Temple's bound with a proved gap for a C₇H₅ cation with one triangle and one pentagon in the Hubbard model

The neutral parent is C₇H₅, with the SMILES [CH2]C1=CC2=CC2=C1. Its seven carbons, numbered in that order, have one π orbital each, and the eight bonds are 1–2–…–7, 2–7 and 4–6. The Hamiltonian is H = −t Σ hᵢⱼ + U Σ nᵢ↑nᵢ↓, where hᵢⱼ = Σσ (c†ᵢσ cⱼσ + h.c.) hops along a bond. Here t = 1 and U = 1, so energies are in units of t.

With six π electrons and total spin 0, this finite lattice model has 490 multiplets, with energies E₀ ≤ E₁ ≤ …. We bound E₀ from both sides, using only products of the Hamiltonian with vectors.

Bounds are rounded outwards: lower ones (including Temple's ρ) down, and upper ones (the mean energies) up. Differences and percentages come from the printed numbers.

Temple's inequality says that a state with mean energy m and variance σ² gives E₀ ≥ m − σ²/(ρ − m), provided that m < ρ ≤ E₁. It follows from ⟨(H − E₀)(H − ρ)⟩ ≥ 0. A Ritz value for E₁ is an upper bound, so it can't serve as ρ. But the repulsion is positive, so no level Eⱼ falls as U grows, and at U = 0 all are known. The Hückel levels are −2.4728, −1.4626, −0.6180, 0, 1, 1.6180 and 1.9354. Listing their occupations from the lowest up, the free singlets begin:

level | occupations | energy
E₀ | 222 | −9.1068
E₁ | 2211 | −8.4888
E₂ | 2202 | −7.8708
E₃ | 2121 | −7.6442
E₄ | 22101 | −7.4888
E₅ | 2112 | −7.0262

The free E₁ gives ρ = −8.489, but at U = 1 the best trial state has m = −7.8463498, which is above it. So start from E₄ ≥ −7.489 and raise U in steps, with the start and the steps planned from the numerical low spectrum up to the final U. Eⱼ ≥ x means that at most j levels lie below x, so finding i of them in a window under x leaves at most j − i below the window, there and at all larger U. Residuals verify each value to 10⁻⁴ (<0.01 s in all, without the planning).

U | known | eigenvalues found below that | conclusion
0.1 | E₄ ≥ −7.489 | −7.5031 | E₃ ≥ −7.504
0.25 | E₃ ≥ −7.504 | −7.5165 | E₂ ≥ −7.517
0.8 | E₂ ≥ −7.517 | −7.5506 | E₁ ≥ −7.551

So ρ = −7.551 is valid at U = 1, whereas such a chain from E₂ or E₃ is estimated to end near −7.88 or −7.71. The trial states are Lanczos vectors grown from the free ground singlet, which has Σ⟨nᵢ↑nᵢ↓⟩ = 0.0419 + 0.2547 + 2×0.2836 + 2×0.2132 + 0.0913 = 1.3815, and so m ≈ −9.1068 + 1×1.3815. The tridiagonal matrix begins with −7.73, −2.12, −2.12, 1.16, 1.07 on its diagonal and 0.74, 2.18, 3.29, 4.36 beside it. Lehmann's bound is Temple's for the vector of the same Krylov space that makes it highest. Widths are shares of the 0.121 that m gains in all.

Lanczos steps | m ≥ E₀ | σ² | ρ − m | Temple | width | Lehmann | width
0 | −7.725 | 0.547 | 0.174 | −10.9 | 2624% | −10.9 | 2624%
1 | −7.821 | 0.0787 | 0.270 | −8.12 | 247% | −8.08 | 214%
2 | −7.837 | 0.0350 | 0.286 | −7.96 | 102% | −7.918 | 67%
3 | −7.842 | 0.0143 | 0.291 | −7.892 | 41% | −7.873 | 26%
4 | −7.844954 | 0.005893 | 0.293954 | −7.866 | 17% | −7.857 | 10%
6 | −7.8461 | 0.00110 | 0.2951 | −7.8499 | 3.1% | −7.8482 | 1.7%
8 | −7.846337 | 0.000075 | 0.295337 | −7.84660 | 0.22% | −7.84653 | 0.16%
10 | −7.8463498 | 0.0000066 | 0.2953498 | −7.846373 | 0.019% | −7.846365 | 0.013%

Taking E₀ ≈ −7.8463498, after one step the upper bound is off by 0.025 and Temple's by 0.27. The inequality allows the admixed states to sit at ρ, 0.295 above E₀, while their typical excitation energy σ²/(m − E₀) is 0.0787/0.025 ≈ 3.1. The numerical E₁ ≈ −7.343 in place of ρ would narrow Temple's last bracket by a factor of 1.70. Temple's last bound is −7.846373, and Lehmann's best gives −7.846365 ≤ E₀ ≤ −7.8463498. This singlet is nondegenerate, with the next at least 0.2953498 higher.